Local energies for the three-state quantum Potts model on a square

The bonds ⟨ij⟩ are 1–2, 1–4, 2–3, 3–4. Each site has one of three colours. A bond with equal colours has energy J, and each change of one site's colour has amplitude −h. Enclose the lowest eigenvalue E₀ for
  (a) J = −1; h = 2
  (b) J = 4; h = 3

Bounds are rounded outwards (lower ones down, upper ones up). Percentages come from the rounded numbers as printed.

(a) No off-diagonal element is positive, so by Perron–Frobenius some ground state is nonnegative and has every symmetry. Up to the site permutations (1 2 3 4) and (1 3), and renaming the colours, the amplitudes (with their weights) are ψ₁ on AAAA (3), ψ₂ on AAAB (24), ψ₃ on AABB (12), ψ₄ on AABC (24), ψ₅ on ABAB (6), ψ₆ on ABAC (12). The weight w counts the configurations that share an amplitude. H is symmetric for the squared norm Σ wψ², and ⟨H⟩ = Σ wψ(Hψ)/Σ wψ². On the amplitudes, H acts as
  (Hψ)₁ = −4ψ₁ − 16ψ₂
  (Hψ)₂ = −2ψ₁ − 4ψ₂ − 4ψ₃ − 4ψ₄ − 2ψ₅ − 2ψ₆
  (Hψ)₃ = −8ψ₂ − 2ψ₃ − 8ψ₄
  (Hψ)₄ = −4ψ₂ − 4ψ₃ − 5ψ₄ − 4ψ₆
  (Hψ)₅ = −8ψ₂ − 8ψ₆
  (Hψ)₆ = −4ψ₂ − 8ψ₄ − 4ψ₅
The row sums are −20, −18, −18, −17, −16, −16, so E₀ ≥ −20 (Gershgorin).

For any positive ψ, the lowest level is a weighted average of the entry-by-entry ratios Hψ/ψ, as the overlap of ψ with that nonnegative ground state shows. So the least ratio is a lower bound (Barta), while ⟨H⟩ is an upper bound. ψ = (6, 5, 5, 5, 5, 5) gives Hψ = (−104, −92, −90, −85, −80, −80), with ratios of about −17.33, −18.4, −18, −17, −16, −16. The least gives E₀ ≥ −92/5 = −18.4, and ⟨H⟩ = (−1872 − 11040 − 5400 − 10200 − 2400 − 4800)/(108 + 600 + 300 + 600 + 150 + 300) = −5952/343 ≤ −17.3527.

ψ = (16, 13, 13, 12, 11, 11) gives Hψ = (−272, −228, −226, −208, −192, −192), with ratios of about −17, −17.54, −17.38, −17.33, −17.45, −17.45. The least gives E₀ ≥ −228/13 ≥ −17.5385, and ⟨H⟩ = (−13056 − 71136 − 35256 − 59904 − 12672 − 25344)/(768 + 4056 + 2028 + 3456 + 726 + 1452) ≤ −17.4089.

ψ = (86, 72, 72, 66, 61, 61) gives Hψ = (−1496, −1256, −1248, −1150, −1064, −1060), with ratios of about −17.40, −17.44, −17.33, −17.42, −17.44, −17.38. The least gives E₀ ≥ −157/9 ≥ −17.4445, and ⟨H⟩ = (−385968 − 2170368 − 1078272 − 1821600 − 389424 − 775920)/(22188 + 124416 + 62208 + 104544 + 22326 + 44652) ≤ −17.4098.

Hence −17.4445 ≤ E₀ ≤ −17.4098, a gap of 0.26% of the trial energy's depth below the best unsymmetrized configuration (at −4). Numerically (uncertified) E₀ ≈ −17.4099, so the lower bound has over 99% of the slack.

(b) Now
  (Hψ)₁ = 16ψ₁ − 24ψ₂
  (Hψ)₂ = −3ψ₁ + 5ψ₂ − 6ψ₃ − 6ψ₄ − 3ψ₅ − 3ψ₆
  (Hψ)₃ = −12ψ₂ + 8ψ₃ − 12ψ₄
  (Hψ)₄ = −6ψ₂ − 6ψ₃ − 2ψ₄ − 6ψ₆
  (Hψ)₅ = −12ψ₂ − 12ψ₆
  (Hψ)₆ = −6ψ₂ − 12ψ₄ − 6ψ₅
The row sums are −8, −16, −16, −20, −24, −24, so E₀ ≥ −24.

ψ = (3, 4, 4, 5, 6, 6) gives Hψ = (−48, −79, −76, −94, −120, −120), with ratios −16, −19.75, −19, −18.8, −20, −20. The least gives E₀ ≥ −20, and ⟨H⟩ = (−432 − 7584 − 3648 − 11280 − 4320 − 8640)/(27 + 384 + 192 + 600 + 216 + 432) ≤ −19.3970.

ψ = (37, 54, 52, 65, 85, 83) gives Hψ = (−704, −1047, −1012, −1264, −1644, −1614), with ratios of about −19.03, −19.39, −19.46, −19.45, −19.34, −19.45. The least gives E₀ ≥ −253/13 ≥ −19.4616, and ⟨H⟩ = (−78144 − 1356912 − 631488 − 1971840 − 838440 − 1607544)/(4107 + 69984 + 32448 + 101400 + 43350 + 82668) ≤ −19.4167.

Hence −19.4616 ≤ E₀ ≤ −19.4167, a gap of 0.23% of the trial energy's depth below the best unsymmetrized configuration (at 0). Numerically E₀ ≈ −19.4169, so the lower bound has over 99% of the slack.